Concavity in a coupling for hard-core bosons on a sawtooth ring of three triangles

The bonds ⟨ij⟩ are 1–2, 1–3, 1–5, 1–6, 2–3, 3–4, 3–5, 4–5, 5–6. N bosons, at most one to a site, have H = Σ [V nᵢnⱼ − t(bᵢ†bⱼ + bⱼ†bᵢ)]. Bound the lowest eigenvalue E(V) over the whole range given, and at its midpoint the ground-state mean O of dH/dV, which is Σ nᵢnⱼ.
  (a) N = 2; t = 1; −2 ≤ V ≤ 0
  (b) N = 2; t = 1; 2 ≤ V ≤ 6
  (c) N = 2; t = 2; −1 ≤ V ≤ 3
  (d) N = 2; t = 1; −2 ≤ V ≤ 4

Bounds are rounded outwards (lower ones down, upper ones up). Percentages come from the rounded numbers as printed.

(a) No off-diagonal element is positive, so by Perron–Frobenius some ground state is nonnegative and has every symmetry. Up to the site permutations (1 3 5)(2 4 6) and (1 3)(4 6), the amplitudes (with their weights) are ψ₁ on 110000 (6), ψ₂ on 101000 (3), ψ₃ on 100100 (3), ψ₄ on 010100 (3). The weight w counts the configurations that share an amplitude. H is symmetric for the squared norm Σ wψ², and ⟨H⟩ = Σ wψ(Hψ)/Σ wψ². On the amplitudes, H acts as
  (Hψ)₁ = (−1 + V)ψ₁ − ψ₂ − ψ₃ − ψ₄
  (Hψ)₂ = −2ψ₁ + (−2 + V)ψ₂ − 2ψ₃
  (Hψ)₃ = −2ψ₁ − 2ψ₂ − 2ψ₄
  (Hψ)₄ = −2ψ₁ − 2ψ₃

For any positive ψ, the lowest level is a weighted average of the entry-by-entry ratios Hψ/ψ, as the overlap of ψ with that nonnegative ground state shows. So the least ratio is a lower bound (Barta). Barta's bound at the two ends:
  at V = −2, ψ = (20, 34, 21, 13) gives Hψ = (−128, −218, −134, −82) and E ≥ −109/17 ≥ −6.42
  at V = 0, ψ = (33, 53, 47, 32) gives Hψ = (−165, −266, −236, −160) and E ≥ −236/47 ≥ −5.03
A minimum of linear functions is concave, so in between E lies above the chord through these bounds: E ≥ −5.03 + 0.695V.

The trial state (9, 15, 11, 7) gives
  E ≤ [−2268 − 3150 − 2046 − 840 + (486 + 675)V]/(486 + 675 + 363 + 147) = (−8304 + 1161V)/1671,
so −5.725 ≤ E(−1) ≤ −5.66. The midpoint's ground state is a trial state at both ends, so E(midpoint ± s) ≤ E(midpoint) ± sO. Thus (−5.03 + 5.66) ≤ O ≤ (−5.66 + 6.42), or 0.630 ≤ O ≤ 0.760. Numerically (uncertified) E(−1) ≈ −5.664 and O ≈ 0.695, so the range is 19% of |O|.

(b) Now
  (Hψ)₁ = (−1 + V)ψ₁ − ψ₂ − ψ₃ − ψ₄
  (Hψ)₂ = −2ψ₁ + (−2 + V)ψ₂ − 2ψ₃
  (Hψ)₃ = −2ψ₁ − 2ψ₂ − 2ψ₄
  (Hψ)₄ = −2ψ₁ − 2ψ₃

Barta's bound at the two ends:
  at V = 2, ψ = (2, 3, 4, 3) gives Hψ = (−8, −12, −16, −12) and E ≥ −4
  at V = 6, ψ = (15, 20, 54, 46) gives Hψ = (−45, −58, −162, −138) and E ≥ −3
The chord gives E ≥ −4.5 + 0.25V.

The trial state (5, 7, 14, 11) gives
  E ≤ [−1110 − 1092 − 1932 − 1254 + (150 + 147)V]/(150 + 147 + 588 + 363) = (−5388 + 297V)/1248,
so −3.500 ≤ E(4) ≤ −3.36. The ends then give (−3 + 3.36)/2 ≤ O ≤ (−3.36 + 4)/2, or 0.180 ≤ O ≤ 0.320. Numerically E(4) ≈ −3.366 and O ≈ 0.240, so the range is 58% of |O|.

(c) Now
  (Hψ)₁ = (−2 + V)ψ₁ − 2ψ₂ − 2ψ₃ − 2ψ₄
  (Hψ)₂ = −4ψ₁ + (−4 + V)ψ₂ − 4ψ₃
  (Hψ)₃ = −4ψ₁ − 4ψ₂ − 4ψ₄
  (Hψ)₄ = −4ψ₁ − 4ψ₃

Barta's bound at the two ends:
  at V = −1, ψ = (31, 51, 41, 27) gives Hψ = (−331, −543, −436, −288) and E ≥ −331/31 ≥ −10.68
  at V = 3, ψ = (29, 44, 53, 39) gives Hψ = (−243, −372, −448, −328) and E ≥ −93/11 ≥ −8.46
The chord gives E ≥ −10.125 + 0.555V.

The trial state (9, 14, 14, 10) gives
  E ≤ [−5076 − 6216 − 5544 − 2760 + (486 + 588)V]/(486 + 588 + 588 + 300) = (−19596 + 1074V)/1962,
so −9.570 ≤ E(1) ≤ −9.44. The ends then give (−8.46 + 9.44)/2 ≤ O ≤ (−9.44 + 10.68)/2, or 0.490 ≤ O ≤ 0.620. Numerically E(1) ≈ −9.442 and O ≈ 0.557, so the range is 23% of |O|.

(d) Now
  (Hψ)₁ = (−1 + V)ψ₁ − ψ₂ − ψ₃ − ψ₄
  (Hψ)₂ = −2ψ₁ + (−2 + V)ψ₂ − 2ψ₃
  (Hψ)₃ = −2ψ₁ − 2ψ₂ − 2ψ₄
  (Hψ)₄ = −2ψ₁ − 2ψ₃

Barta's bound at the two ends:
  at V = −2, ψ = (20, 34, 21, 13) gives Hψ = (−128, −218, −134, −82) and E ≥ −109/17 ≥ −6.42
  at V = 4, ψ = (19, 27, 52, 42) gives Hψ = (−64, −88, −176, −142) and E ≥ −44/13 ≥ −3.39
The chord gives E ≥ −5.41 + 0.505V.

The trial state (9, 14, 15, 11) gives
  E ≤ [−2646 − 3192 − 3060 − 1584 + (486 + 588)V]/(486 + 588 + 675 + 363) = (−10482 + 1074V)/2112,
so −4.905 ≤ E(1) ≤ −4.45. The ends then give (−3.39 + 4.45)/3 ≤ O ≤ (−4.45 + 6.42)/3, or 0.353 ≤ O ≤ 0.657. Numerically E(1) ≈ −4.455 and O ≈ 0.506, so the range is 60% of |O|.